A sum of squares for the ionic Hubbard model on an open chain of six sites

The operator cᵢσ removes an electron of spin σ, with nᵢσ = c†ᵢσcᵢσ and nᵢ = nᵢ↑ + nᵢ↓. Summing over both spins, over all sites and over the bonds 1–2, 2–3, 3–4, 4–5, 5–6, H = −Σ t(c†ᵢσcⱼσ + h.c.) + Σ U nᵢ↑nᵢ↓ + Σ ε nᵢ. There are N particles. Enclose the lowest eigenvalue E₀ for
  t = 2 on 2–3, 4–5 and 1 elsewhere; U = 4; ε = 1 on sites 3, 4 and 0 elsewhere; N = 7

Bounds are rounded outwards (lower ones down, upper ones up). Percentages come from the rounded numbers as printed.

The aim is to write the energy as a constant plus squares A†A, whose means cannot be negative. H is unchanged by complex conjugation, ↑ ↔ ↓ and the site permutation (1 6)(2 5)(3 4). Average the ground state over the group that these generate, and write ≃ between operators that then have equal means. Then H ≃ 4n₃↑ − 8c†₁↑c₂↑ − 16c†₂↑c₃↑ − 4c†₃↑c₄↑ + 8n₁↑n₁↓ + 8n₂↑n₂↓ + 8n₃↑n₃↓. Take
  A₁ = 3c₁↑ − 3c₂↑ + 6c₃↑ + n₁↓c₁↑ − 4n₂↓c₂↑
    A₁†A₁ = 9n₁↑ + 9n₂↑ + 36n₃↑ + 7n₁↑n₁↓ + 40n₂↑n₂↓ − (9c†₁↑c₂↑ − 18c†₁↑c₃↑ + 18c†₂↑c₃↑ + 3n₁↓c†₁↑c₂↑ − 6n₁↓c†₁↑c₃↑ + 12n₂↓c†₁↑c₂↑ + 24n₂↓c†₂↑c₃↑ + 4n₁↓n₂↓c†₁↑c₂↑ + h.c.) ≃ 9n₁↑ + 9n₂↑ + 36n₃↑ − 18c†₁↑c₂↑ + 36c†₁↑c₃↑ − 36c†₂↑c₃↑ + 7n₁↑n₁↓ + 40n₂↑n₂↓ − 6n₁↑c†₁↓c₂↓ + 12n₁↑c†₁↓c₃↓ − 24n₂↑c†₁↓c₂↓ − 48n₂↑c†₂↓c₃↓ − 8n₁↑n₂↑c†₁↓c₂↓
  A₂ = 3c†₁↑ + 13c†₂↑ + 6c†₃↑ + n₁↓c†₁↑ − 4n₂↓c†₂↑
    A₂†A₂ = 214 − 9n₁↑ + 7n₁↓ − 169n₂↑ − 88n₂↓ − 36n₃↑ − 7n₁↑n₁↓ + 88n₂↑n₂↓ − (39c†₁↑c₂↑ + 18c†₁↑c₃↑ + 78c†₂↑c₃↑ + 13n₁↓c†₁↑c₂↑ + 6n₁↓c†₁↑c₃↑ − 12n₂↓c†₁↑c₂↑ − 24n₂↓c†₂↑c₃↑ − 4n₁↓n₂↓c†₁↑c₂↑ + h.c.) ≃ 214 − 2n₁↑ − 257n₂↑ − 36n₃↑ − 78c†₁↑c₂↑ − 36c†₁↑c₃↑ − 156c†₂↑c₃↑ − 7n₁↑n₁↓ + 88n₂↑n₂↓ − 26n₁↑c†₁↓c₂↓ − 12n₁↑c†₁↓c₃↓ + 24n₂↑c†₁↓c₂↓ + 48n₂↑c†₂↓c₃↓ + 8n₁↑n₂↑c†₁↓c₂↓
  A₃ = c†₂↑ + 4c†₃↑ + c†₄↑ − 2n₃↓c†₃↑
    A₃†A₃ = 18 − n₂↑ − 16n₃↑ − 12n₃↓ − n₄↑ + 12n₃↑n₃↓ − (4c†₂↑c₃↑ + c†₂↑c₄↑ + 4c†₃↑c₄↑ − 2n₃↓c†₂↑c₃↑ − 2n₃↓c†₃↑c₄↑ + h.c.) ≃ 18 − n₂↑ − 29n₃↑ − 8c†₂↑c₃↑ − 2c†₂↑c₄↑ − 8c†₃↑c₄↑ + 12n₃↑n₃↓ + 4n₃↑c†₂↓c₃↓ + 4n₃↑c†₃↓c₄↓
  A₄ = n₄↑ − 2c†₄↑c₃↑ − 2c†₄↑c₅↑ + 5n₄↑n₄↓
    A₄†A₄ = 4n₃↑ + n₄↑ + 4n₅↑ − 4n₃↑n₄↑ + 35n₄↑n₄↓ − 4n₄↑n₅↑ − (2c†₃↑c₄↑ − 4c†₃↑c₅↑ + 2c†₄↑c₅↑ + 4n₄↑c†₃↑c₅↑ + 10n₄↓c†₃↑c₄↑ + 10n₄↓c†₄↑c₅↑ + h.c.) ≃ 4n₂↑ + 5n₃↑ − 4c†₂↑c₃↑ + 8c†₂↑c₄↑ − 4c†₃↑c₄↑ − 4n₂↑n₃↑ + 35n₃↑n₃↓ − 4n₃↑n₄↑ − 8n₃↑c†₂↑c₄↑ − 20n₃↑c†₂↓c₃↓ − 20n₃↑c†₃↓c₄↓
  A₅ = c†₅↑c†₆↓ + 8c†₆↑c†₆↓ (a Q condition, as squares of pairs c†c† are called)
    A₅†A₅ = 65 − n₅↑ − 64n₆↑ − 65n₆↓ + n₅↑n₆↓ + 64n₆↑n₆↓ − (8c†₅↑c₆↑ − 8n₆↓c†₅↑c₆↑ + h.c.) ≃ 65 − 129n₁↑ − n₂↑ − 16c†₁↑c₂↑ + 64n₁↑n₁↓ + n₁↑n₂↓ + 16n₁↑c†₁↓c₂↓
  (Σn − 7) ≃ −7 + 4n₁↑ + 4n₂↑ + 4n₃↑, whose mean is 0
Let W = 3A₁†A₁ + 3A₂†A₂ + 20A₃†A₃ + 4A₄†A₄ + 6A₅†A₅ + 188(Σn − 7), and compare it with the energy term by term:
operator | coefficient in W | in 48H
c†₁↑c₂↑ | 3·(−18) + 3·(−78) + 6·(−16) = −384 | −384
c†₂↑c₃↑ | 3·(−36) + 3·(−156) + 20·(−8) + 4·(−4) = −752 | −768
c†₃↑c₄↑ | 20·(−8) + 4·(−4) = −176 | −192
n₁↑n₁↓ | 3·7 + 3·(−7) + 6·64 = 384 | 384
n₂↑n₂↓ | 3·40 + 3·88 = 384 | 384
n₃↑n₃↓ | 20·12 + 4·35 = 380 | 384
n₃↑ | 3·36 + 3·(−36) + 20·(−29) + 4·5 + 188·4 = 192 | 192
n₁↑ | 3·9 + 3·(−2) + 6·(−129) + 188·4 = −1 | 0
c†₁↑c₃↑ | 3·36 + 3·(−36) = 0 | 0
n₂↑c†₁↓c₂↓ | 3·(−24) + 3·24 = 0 | 0
n₂↑ | 3·9 + 3·(−257) + 20·(−1) + 4·4 + 6·(−1) + 188·4 = −2 | 0
n₁↑c†₁↓c₂↓ | 3·(−6) + 3·(−26) + 6·16 = 0 | 0
n₁↑c†₁↓c₃↓ | 3·12 + 3·(−12) = 0 | 0
n₂↑c†₂↓c₃↓ | 3·(−48) + 3·48 = 0 | 0
n₁↑n₂↑c†₁↓c₂↓ | 3·(−8) + 3·8 = 0 | 0
c†₂↑c₄↑ | 20·(−2) + 4·8 = −8 | 0
n₃↑c†₂↓c₃↓ | 20·4 + 4·(−20) = 0 | 0
n₃↑c†₃↓c₄↓ | 20·4 + 4·(−20) = 0 | 0
n₃↑n₄↑ | 4·(−4) = −16 | 0
n₃↑c†₂↑c₄↑ | 4·(−8) = −32 | 0
n₂↑n₃↑ | 4·(−4) = −16 | 0
n₁↑n₂↓ | 6 | 0
1 | 3·214 + 20·18 + 6·65 + 188·(−7) = 76 | 0
So 48H ≃ W − 76 + n₁↑ + 2n₂↑ − 16c†₂↑c₃↑ + 8c†₂↑c₄↑ − 16c†₃↑c₄↑ − 6n₁↑n₂↓ + 16n₂↑n₃↑ + 4n₃↑n₃↓ + 16n₃↑n₄↑ + 32n₃↑c†₂↑c₄↑. As ⟨W⟩ ≥ 0 and products of n's have means in [0, 1] and the other terms in [−½, ½], E₀ ≥ (−76 − 8 − 4 − 8 − 6 − 16)/48 = −59/24 ≥ −2.4584.

For an upper bound, take the product (unnormalized; a ket lists its sites' occupations 0, ↑, ↓ or 2, and its own creation operators stand in the order of those sites, ↑ before ↓):
  |2↑0⟩ + |20↑⟩ − 4|↑20⟩ − 5|↑↑↓⟩ + 6|↑↓↑⟩ − 3|↑02⟩ − |↓↑↑⟩ + |02↑⟩ − |0↑2⟩ on sites 1, 2 and 3, with ⟨c†₁↑c₂↑⟩ = ⟨n₃↑n₃↓⟩ = 10/91, ⟨c†₁↓c₂↓⟩ = 11/91, ⟨c†₂↑c₃↑⟩ = 40/91, ⟨c†₂↓c₃↓⟩ = 3/7, ⟨n₁↑n₁↓⟩ = 2/91, ⟨n₂↑n₂↓⟩ = 17/91, ⟨n₃↑⟩ = 7/13, ⟨n₃↓⟩ = 5/13
  |220⟩ + 3|2↑↓⟩ − 3|2↓↑⟩ + 4|202⟩ − 4|↑2↓⟩ + 6|↑↓2⟩ + 4|↓2↑⟩ − 6|↓↑2⟩ + 4|022⟩ on sites 4, 5 and 6, with ⟨c†₄↑c₅↑⟩ = ⟨c†₄↓c₅↓⟩ = 12/31, ⟨c†₅↑c₆↑⟩ = ⟨c†₅↓c₆↓⟩ = 39/155, ⟨n₄↑n₄↓⟩ = 7/31, ⟨n₅↑n₅↓⟩ = 49/155, ⟨n₆↑n₆↓⟩ = 104/155, ⟨n₄↑⟩ = ⟨n₄↓⟩ = 87/155
The blocks are created one after another. Between two of them, hopping has mean 0, and densities are independent. This gives −2·(10/91) − 2·(11/91) − 4·(40/91) − 4·(3/7) − 8·(12/31) − 4·(39/155) = −113366/14105 from the hopping, 4·(2/91) + 4·(17/91) + 4·(10/91) + 4·(7/31) + 4·(49/155) + 4·(104/155) = 86412/14105 from the interaction and 7/13 + 5/13 + 2·(87/155) = 4122/2015 from the site terms. So ⟨H⟩ = 380/2821 ≤ 0.1348.

Hence −2.4584 ≤ E₀ ≤ 0.1348, a gap of 32% of the energy that the trial state gains by hopping (8.037). Numerically (uncertified) E₀ ≈ −0.3368, so the lower bound has 82% of the slack.